The order of the low levels of He₂H³⁺ (line with spacings R and 3R/2, R = 1.25 bohr)

Two electrons move in the continuum around fixed nuclei: He(1), He(2) and H lie on a line in that order, with spacings R and 3R/2, where R = 1.25. In atomic units Ĥ = h₁ + h₂ + 1/r₁₂, with h = −∇²/2 − 2/r_He(1) − 2/r_He(2) − 1/r_H. Energies omit the nuclear repulsion, 4/1.25 + 2/1.875 + 2/3.125 ≈ 4.907. The point group is C∞v, of whose rotations about the z axis only multiples of 45° are used to sort the states. Levels are numbered 1¹Σ⁺, 2¹Σ⁺, … in each sector. How much of their order can be proved?

Bounds are rounded outwards (lower ones down, upper ones up). Gaps come from the printed numbers.

The states of h below −0.599 are counted by the eigenvalues above 1 of its Birman–Schwinger kernel. Expanding that in 1950 Sturmians, with a bound on the rest, shows that eigenvalue number 31 is at most 0.979, so there are only 30: 10×σ + 6×π + 3×δ + φ. Gaussian orbitals |i⟩ approximate those, and 4×σ + 2×π more allow for correlation. Bounds on their residuals prove h ≥ Σ eᵢ|i⟩⟨i| − 0.599(1 − P), where P projects on all 38. These are the main ones used below, with their radius about the centre of charge, their mean inverse distance from each kind of centre (which shows where they sit) and their e:

orbital | √⟨r²⟩ | ⟨1/r_He(1)⟩ | ⟨1/r_He(2)⟩ | ⟨1/r_H⟩ | e
1σ | 0.954 | 1.39 | 1.64 | 0.44 | −4.402
2σ | 1.26 | 1.54 | 1.33 | 0.46 | −3.222
3σ | 2.10 | 0.44 | 0.72 | 1.12 | −2.052
1π | 1.69 | 0.68 | 0.75 | 0.40 | −2.011
4σ | 2.4 | 0.61 | 0.52 | 0.44 | −1.565
2π | 2.5 | 0.49 | 0.49 | 0.45 | −1.323
5σ | 2.8 | 0.56 | 0.52 | 0.31 | −1.294

Without repulsion a configuration has its bare energy, the sum of its e. A state with an electron outside P is only known to lie above −4.402 − 0.599 = −5.001, a ceiling on every bound from these orbitals. Bazley's projection restores part of the repulsion: by Cauchy–Schwarz, 1/r₁₂ is at least the operator that is (Q r₁₂ Q)⁻¹ on a set Q of configurations and 0 elsewhere, so that replacement lowers every level. Here Q holds all 1444 products, and the true Ĥ in the same space gives upper bounds (22 s). Each gap is relative to the level's distance below the one-electron ion at −4.399.

level | leading configuration (uncertified) | its bare energy | lower | upper | gap
1¹Σ⁺ | (1σ)² 96% | −4.402 − 4.402 = −8.804 | −7.781 | −7.722 | 1.8%
1³Σ⁺ | 1σ 2σ 99% | −4.402 − 3.222 = −7.624 | −6.945 | −6.928 | 0.67%
2¹Σ⁺ | 1σ 2σ 88% | −4.402 − 3.222 = −7.624 | −6.530 | −6.447 | 4.1%
2³Σ⁺ | 1σ 3σ 97% | −4.402 − 2.052 = −6.454 | −5.991 | −5.979 | 0.76%
3¹Σ⁺ | 1σ 3σ 84% | −4.402 − 2.052 = −6.454 | −5.920 | −5.879 | 2.8%
1³Π | 1σ 1π 96% | −4.402 − 2.011 = −6.413 | −5.822 | −5.807 | 1.1%
1¹Π | 1σ 1π 91% | −4.402 − 2.011 = −6.413 | −5.747 | −5.713 | 2.6%
4¹Σ⁺ | (2σ)² 62% | −3.222 − 3.222 = −6.444 | −5.609 | −5.563 | 4.0%
3³Σ⁺ | 1σ 4σ 96% | −4.402 − 1.565 = −5.967 | −5.515 | −5.501 | 1.3%
5¹Σ⁺ | 1σ 4σ 62% | −4.402 − 1.565 = −5.967 | −5.463 | −5.414 | 4.8%
2³Π | 1σ 2π 92% | −4.402 − 1.323 = −5.725 | −5.303 | −5.287 | 1.8%
2¹Π | 1σ 2π 90% | −4.402 − 1.323 = −5.725 | −5.298 | −5.279 | 2.2%
4³Σ⁺ | 1σ 5σ 90% | −4.402 − 1.294 = −5.696 | −5.284 | −5.269 | 1.7%

The same calculation puts every other level at −5.259 or above, so exactly 5·1 + 2·2 + 4·3 + 2·6 = 33 states lie lower, counting each level's spin and spatial degeneracy. The proved order is 1¹Σ⁺ < 1³Σ⁺ < 2¹Σ⁺ < 2³Σ⁺ < 3¹Σ⁺ < 1³Π < 1¹Π < 4¹Σ⁺ < 3³Σ⁺ < 5¹Σ⁺ < {2³Π, 2¹Π, 4³Σ⁺}, with chains of overlapping enclosures in braces. Within braces, 2³Π lies below 4³Σ⁺. Repulsion puts 1¹Π below 4¹Σ⁺, although 1σ 1π starts 0.031 above (2σ)².

Separate Temple–Lehmann bounds with correlated Gaussians narrow 1¹Σ⁺ to [−7.7275451, −7.7275230], 1³Σ⁺ to [−6.9293572, −6.9293154] and 1³Π to [−5.809741, −5.809368].

Where one configuration makes up at least half of both a triplet and a singlet of the same symmetry, the best of these enclosures test Hund's rule. The means are those of the pure configuration in each spin:

configuration | levels | ⟨r₁₂⟩ | ⟨1/r₁₂⟩ | singlet − triplet | lower level
1σ 2σ | 1³Σ⁺, 2¹Σ⁺ | 1.61, 1.03 | 0.712, 1.33 | [0.3993154, 0.4823572] | triplet
1σ 3σ | 2³Σ⁺, 3¹Σ⁺ | 2.38, 2.33 | 0.491, 0.589 | [0.059, 0.112] | triplet
1σ 1π | 1³Π, 1¹Π | 1.84, 1.65 | 0.638, 0.787 | [0.062368, 0.096741] | triplet
1σ 4σ | 3³Σ⁺, 5¹Σ⁺ | 2.38, 2.35 | 0.487, 0.552 | [0.038, 0.101] | triplet
1σ 2π | 2³Π, 2¹Π | 2.52, 2.50 | 0.471, 0.496 | [−0.011, 0.024] | undecided